Local-energy lower bounds in the Pᵉ sector of charges −2, −1, +5 with masses 6, 1, 3

Particles 1, 2 and 3 have charges −2, −1, +5 and masses 6, 1, 3, and move in continuous space. With ħ = 1,
H = p₁²/12 + p₂²/2 + p₃²/6 − 10/r₁ − 5/r₂ + 2/r₁₂,
where r₁ and r₂ are measured from particle 3 and p₃ = −p₁ − p₂.
The Pᵉ sector has L = 1 and even parity. It has no s orbitals, so its continuum starts at E∞ = −25, the 2p energy of the pair (1, 3), whose reduced mass is 2. Bound the bottom E₁ of its spectrum from below without knowing any higher level, with gaps relative to the binding energy B = E∞ − E₁.

Bounds and the final range are rounded outwards (lower ends down, upper ends up). Gaps come from the printed numbers.

Barta's inequality. Every function of the sector with L_z = 1 is A times a function of r₁, r₂, r₁₂, with wⱼ = xⱼ + iyⱼ and A = w₁z₂ − z₁w₂. Take φ = N exp(−S) with N = A, which needn't be normalizable. Writing ψ = φf gives ⟨H⟩ = ∫ |φ|² Σᵢ|∇ᵢf|²/(2mᵢ) + ⟨Hφ/φ⟩, so E₁ is at least the infimum of the local energy Hφ/φ = V + Σᵢ(ΔᵢS − |∇ᵢS|² + 2∇ᵢS·∇ᵢN/N)/(2mᵢ), as the kinetic energy annihilates N. The poles of the potential V cancel if S's slope in each distance is exactly that pair's reduced mass times its attraction, divided by 1 plus the order of N's zero where that pair meets, here 2 × 10/2, 0.75 × 5/2 and −(6/7) × 2/2. That gives S₀ = 10r₁ + 1.875r₂ − (6/7)r₁₂ and, with θᵢ the angle at particle i,
Hφ/φ = −6221/224 + (10/7) cos θ₁ + (45/28) cos θ₂ − 6.25 cos θ₃.
This is least on a straight line, since a stationary triangle would need all three cosines' coefficients to share a strict sign. With particle 1, 2 or 3 in the middle it is −33.84375, −7661/224 or −4141/224, so E₁ ≥ −7661/224. Dropping the repulsion and p₃² gives −78.125, which is worse. From above, 111 Hylleraas terms give E₁ ≤ −25.99905, which sets the scale B ≈ 0.9991.

Cubic corrections. Take S = S₀ + P/(ℓ² + r₁² + r₂²) with ℓ = 0.5, where the cubic P leaves those slopes unchanged wherever two particles meet. Hφ/φ is concave in P, so the best P solves a convex problem. Its terms were dropped one at a time, always the one least missed on a sample of triangles. The table admits them in the reverse order, and gives the best bound so far:
term added | E₁ ≥ | gap/B
r₁₂² | −7661/224 | 8.2
r₁³ | −33.86 | 7.9
r₂(r₁² − r₁₂²) | −29.55 | 3.6
r₂³ | −29.19 | 3.2
[r₁r₂(r₁ + r₂ − r₁₂) + r₁₂(r₁² + r₂²)/2] | −28.7 | 2.7
r₁(r₂² − r₁₂²) | −28.33 | 2.3
r₁₂³ | −26.972 | 0.97
r₁² | −26.88 | 0.88
r₂² | −26.545 | 0.55
r₁₂(r₁² − r₂²) | −26.526 | 0.53
With all the terms, ℓ = 0.2 gives −26.586, ℓ = 1 gives −26.886 and ℓ = 4 gives −29.75.

Certificates. Clearing denominators turns Hφ/φ − E into a polynomial of degree 11, and its Bernstein coefficients are checked to be nonnegative on boxes of size and shape that cover all triangles, however large. With P's coefficients rounded, which can cost a little,
P = 0.58r₁₂² − 1.7r₁³ − 0.74r₂(r₁² − r₁₂²) proves E₁ ≥ −29.61;
P = 0.4r₁₂² − 2.2r₁³ − 0.44r₂³ − 0.59r₂(r₁² − r₁₂²) + 0.18[r₁r₂(r₁ + r₂ − r₁₂) + r₁₂(r₁² + r₂²)/2] proves E₁ ≥ −28.75;
P = 0.977r₁² + 0.302r₂² + 0.174r₁₂² − 3.05r₁³ − 0.94r₂³ − 0.471r₁₂³ − 0.822r₁(r₂² − r₁₂²) − 1.32r₂(r₁² − r₁₂²) + 1.23[r₁r₂(r₁ + r₂ − r₁₂) + r₁₂(r₁² + r₂²)/2] proves E₁ ≥ −26.55. On a few triangles, the local energy of S₀ compares as follows with that for the last P, whose three parts use the unrounded slopes:
r₁, r₂, r₁₂ | Hφ/φ for S₀ | S's three slopes | V | terms linear in S | quadratic term | Hφ/φ
0.2, 0.4, 0.6 | −18.49 | 10.0, 1.98, 0.378 | −59.17 | 63.09 | −22.58 | −18.66
0.2, 1, 0.8 | −33.84 | 9.96, 0.837, 0.804 | −52.50 | 54.13 | −27.78 | −26.15
0.4, 0.2, 0.2 | −34.20 | 8.67, 2.01, −0.246 | −40.000 | 45.234 | −27.457 | −22.223
0.4, 2, 2 | −26.68 | 9.78, 0.545, 1.07 | −26.50 | 26.08 | −25.70 | −26.12
0.6, 0.8, 1 | −25.63 | 8.28, 1.53, 0.789 | −20.917 | 18.845 | −20.670 | −22.742
0.8, 1, 0.2 | −33.84 | 8.41, 1.75, −0.419 | −7.50 | 10.47 | −24.58 | −21.61
1, 0.4, 0.8 | −31.02 | 6.83, 2.53, 0.388 | −20.00 | 25.25 | −19.90 | −14.65
1.2, 1.6, 2 | −25.63 | 7.68, 1.57, 0.916 | −10.46 | 8.96 | −18.73 | −20.23

What holds the cubic bound down at ℓ = 0.5. The dual optimum (uncertified) is a distribution over the triangles where Hφ/φ is least. Each row merges nearby triangles and shows the heaviest:
weight | r₁, r₂, r₁₂
72% | 0.26, 1.13, 1.21
12% | 0.110, 0.721, 0.611 (flat)
8% | infinitely large, as 1.00 : 0.90 : 0.10 (flat)
5% | infinitely large, as ≈ 0 : 1.00 : 1.00 (flat)
2% | 0.293, ≈ 0, 0.293 (flat)
1% | 0.231, 0.231, ≈ 0 (flat)
< 1% | all others

Higher degrees. Take S = S₀ + P/(ℓ² + r₁² + r₂²)ⁿ, with P of degree 2n + 1 and ℓ from a coarse scan:
n | coefficients | ℓ | E₁ ≥ | gap/B | seconds
1 | 10 | 0.5 | −26.526 | 0.53 | 1
2 | 40 | 0.2 | −26.0211 | 0.022 | 20
3 | 98 | 0.3 | −26.00116 | 0.0021 | 100
So −26.00116 ≤ E₁ ≤ −25.99905. The binding energy lies between 0.99905 and 1.00116.